The order of the low levels of two electrons on charges 3/2 and 1 at R = 0.8 bohr

Two electrons move in the continuum around fixed point charges: X(1) and X(2) are a distance R apart, where R = 0.8. In atomic units Ĥ = h₁ + h₂ + 1/r₁₂, with h = −∇²/2 − (3/2)/r_X(1) − 1/r_X(2). Energies omit the Coulomb energy among the centres, (3/2)/0.8 = 1.875. The point group is C∞v, of whose rotations about the z axis only multiples of 45° are used to sort the states. Levels are numbered 1¹Σ⁺, 2¹Σ⁺, … in each sector. How much of their order can be proved?

Bounds are rounded outwards (lower ones down, upper ones up). Gaps come from the printed numbers.

The states of h below −0.163 are counted by the eigenvalues above 1 of its Birman–Schwinger kernel. Expanding that in 1300 Sturmians, with a bound on the rest, shows that eigenvalue number 31 is at most 0.898, so there are only 30: 10×σ + 6×π + 3×δ + φ. Gaussian orbitals |i⟩ approximate those, and 5×σ + 3×π + δ more allow for correlation. Bounds on their residuals prove h ≥ Σ eᵢ|i⟩⟨i| − 0.163(1 − P), where P projects on all 43. These are the main ones used below, with their radius about the centre of charge, their mean inverse distance from each kind of centre (which shows where they sit) and their e:

orbital | √⟨r²⟩ | ⟨1/r_X(1)⟩ | ⟨1/r_X(2)⟩ | e
1σ | 0.920 | 1.68 | 1.39 | −2.3052
2σ | 1.95 | 0.75 | 0.80 | −0.8763
1π | 2.32 | 0.57 | 0.56 | −0.7425
3σ | 3.03 | 0.50 | 0.46 | −0.6663

Without repulsion a configuration has its bare energy, the sum of its e. A state with an electron outside P is only known to lie above −2.3052 − 0.163 = −2.4682, a ceiling on every bound from these orbitals. Bazley's projection restores part of the repulsion: by Cauchy–Schwarz, 1/r₁₂ is at least the operator that is (Q r₁₂ Q)⁻¹ on a set Q of configurations and 0 elsewhere, so that replacement lowers every level. Here Q holds all 1849 products, and the true Ĥ in the same space gives upper bounds (21 s). Each gap is relative to the level's distance below the one-electron ion at −2.305.

level | leading configuration (uncertified) | its bare energy | lower | upper | gap
1¹Σ⁺ | (1σ)² 95% | −2.3052 − 2.3052 = −4.6104 | −3.626 | −3.584 | 3.3%
1³Σ⁺ | 1σ 2σ 87% | −2.3052 − 0.8763 = −3.1815 | −2.678 | −2.673 | 1.4%
2³Σ⁺ | 1σ 3σ 87% | −2.3052 − 0.6663 = −2.9715 | −2.619 | −2.615 | 1.3%
2¹Σ⁺ | 1σ 2σ 64% | −2.3052 − 0.8763 = −3.1815 | −2.609 | −2.598 | 3.8%
1³Π | 1σ 1π 84% | −2.3052 − 0.7425 = −3.0477 | −2.608 | −2.604 | 1.3%
3¹Σ⁺ | 1σ 3σ 70% | −2.3052 − 0.6663 = −2.9715 | −2.583 | −2.576 | 2.6%
1¹Π | 1σ 1π 71% | −2.3052 − 0.7425 = −3.0477 | −2.579 | −2.573 | 2.2%

The same calculation puts every other level at −2.469 or above, so exactly 3·1 + 1·2 + 2·3 + 1·6 = 17 states lie lower, counting each level's spin and spatial degeneracy. The proved order is 1¹Σ⁺ < 1³Σ⁺ < 2³Σ⁺ < {2¹Σ⁺, 1³Π} < {3¹Σ⁺, 1¹Π}, with overlapping enclosures in braces. Repulsion puts 2³Σ⁺ below 2¹Σ⁺, although 1σ 3σ starts 0.2100 above 1σ 2σ.

Separate Temple–Lehmann bounds with correlated Gaussians narrow 1¹Σ⁺ to [−3.58819470, −3.58819242], 1³Σ⁺ to [−2.674471, −2.674139] and 1³Π to [−2.605517, −2.605356].

Where one configuration makes up at least half of both a triplet and a singlet of the same symmetry, the best of these enclosures test Hund's rule. The means are those of the pure configuration in each spin:

configuration | levels | ⟨r₁₂⟩ | ⟨1/r₁₂⟩ | singlet − triplet | lower level
1σ 2σ | 1³Σ⁺, 2¹Σ⁺ | 2.12, 1.81 | 0.565, 0.768 | [0.065139, 0.076471] | triplet
1σ 3σ | 2³Σ⁺, 3¹Σ⁺ | 2.96, 2.91 | 0.395, 0.481 | [0.032, 0.043] | triplet
1σ 1π | 1³Π, 1¹Π | 2.38, 2.19 | 0.503, 0.606 | [0.026356, 0.032517] | triplet